Three qubits on a triangle with XX coupling, and one mode with transverse coupling

With Pauli matrices X, Y, Z and an untruncated oscillator a, in units of a's quantum,
H = 0.5(Z₁ + Z₂) + Z₃ − 0.5(X₁X₂ + X₁X₃ + X₂X₃) + a†a + (X₁ + X₂ + X₃)(a + a†).
Bound the ground energy E from below, by sums of squares and by constraints on the ground state's moments.

Bounds are rounded outwards (lower ones down, upper ones up). Gaps and percentages come from the printed numbers, unless stated otherwise.

H is real and commutes with Z₁Z₂Z₃(−1)^(a†a) and the relabelling (2 → 1, 1 → 2). A Ritz state with up to 40 quanta gives E ≤ −10.6091472, which is S ≈ 8.23 below the uncoupled level at −2.379. Dropping the square A†A with A = X₁ + X₂ + X₃ + a leaves −3 + 0.5(Z₁ + Z₂) + Z₃ − 2.5(X₁X₂ + X₁X₃ + X₂X₃), so E ≥ −10.6646, a gap of 0.0067 S.

Any other squares A†A may be dropped too, if what remains acts on the qubits alone. Letting A combine a, a† and qubit operators of the same symmetry gives −10.6115, closing 96% of that gap. Further terms in A, the best pair first, with the runners-up in brackets:
X₁X₂a and X₁X₂a†: −10.60948, 99% closed (in their place, the pair with Z₁Z₂a would reach about −10.61068 and that with Y₁Y₂a −10.61075).

Allowing every A that is linear in the oscillator is the same as minimizing ⟨H⟩ over moments of degree 2 with all ⟨A†A⟩ ≥ 0, and gives −10.609172. An eigenstate also has ⟨[H, O]⟩ = 0, which that optimum violates. Of the most violated cases, these four gain most, with shares from unrounded bounds:
[H, Z₁X₃a] = −Z₁ − iY₁X₃ − Z₁X₂X₃ + iY₁a − Z₁X₃a + 2iZ₁Y₃a + iY₁X₂X₃a − 2i(Y₁X₃a² + Y₁X₃a†a) has the mean 9.1e-4. Imposed alone, it closes under 1% of what is left.
[H, X₁Z₂a] = −Z₂ − iX₁Y₂ − X₁Z₂X₃ + iY₂a − X₁Z₂a + iY₁Z₂a + iX₁Y₂X₃a − 2i(X₁Y₂a² + X₁Y₂a†a) has the mean 8.8e-4. Imposed alone, it closes under 1% of what is left.
[H, X₁Z₃a] = −Z₃ − iX₁Y₃ − X₁X₂Z₃ + iY₃a − X₁Z₃a + iY₁Z₃a + iX₁X₂Y₃a − 2i(X₁Y₃a² + X₁Y₃a†a) has the mean 0.0011. Imposed alone, it closes under 1% of what is left.
[H, X₁X₃a²] = −2(X₁a + X₃a) − 2X₁X₂X₃a − 2X₁X₃a² + 2iX₁Y₃a² + iY₁X₃a² has the mean −0.0021. Imposed alone, it closes under 1% of what is left.
A ground state has ⟨O†[H, O]⟩ ≥ 0 as well, since O cannot lower its energy. One case limits the fourth moment:
O = a²: ⟨2(X₁a†²a + X₂a†²a + X₃a†²a) + 2a†²a²⟩ ≤ 0.

In the table O runs over the products whose commutator fits the degree, and ⟨Oᵢ†[H, Oⱼ]⟩ is a positive matrix. A row keeps the bound from a subset of its constraints if that came out higher.
constraints | moments | lower bound | gap/S | time
degree 2: squares | 67 | −10.609172 | 3.0e-6 | 20 ms
and [H, O] | 67 | −10.609159 | 1.4e-6 | 20 ms
and O†[H, O] | 67 | −10.609159* | 1.4e-6 | 0.1 s
degree 4: squares alone | 161 | −10.609172 | 3.0e-6 | 80 ms
and O†[H, O] for O = a² | 161 | −10.6091560 | 1.1e-6 | 90 ms
and [H, O] | 161 | −10.6091492 | 2.4e-7 | 0.1 s
and O†[H, O] | 161 | −10.6091492* | 2.4e-7 | 1 s
*Proved, but the solver was too inaccurate to tell whether these constraints give more.
Squares of degree 4 alone gain nothing, as their quartic terms cannot cancel. The solver's residuals are bounded with the ground state's ‖aᵏψ‖ ≤ 3ᵏ, which follows from taking those powers for O. Maximizing ⟨H⟩ under the last row's constraints gives E ≤ −10.60885 with no trial state.

With ⟨H⟩ held below the Ritz bound, the sixth row encloses these moments of the equal mixture of ground states:
moment | first row's optimum (uncertified) | proved
⟨Z₁⟩ | −0.073 | [−0.0732, −0.0731]
⟨Z₃⟩ | −0.145 | [−0.1449, −0.1448]
⟨X₁X₂⟩ | 0.995 | [0.9945, 0.9946]
⟨X₁X₃⟩ | 0.987 | [0.9865, 0.9866]
⟨X₁a⟩ | −2.976 | [−2.9761, −2.9759]
⟨X₃a⟩ | −2.953 | [−2.9532, −2.9531]
⟨a²⟩ | 8.905 | [8.9051, 8.9053]
⟨a†a⟩ | 8.903 | [8.9029, 8.9032]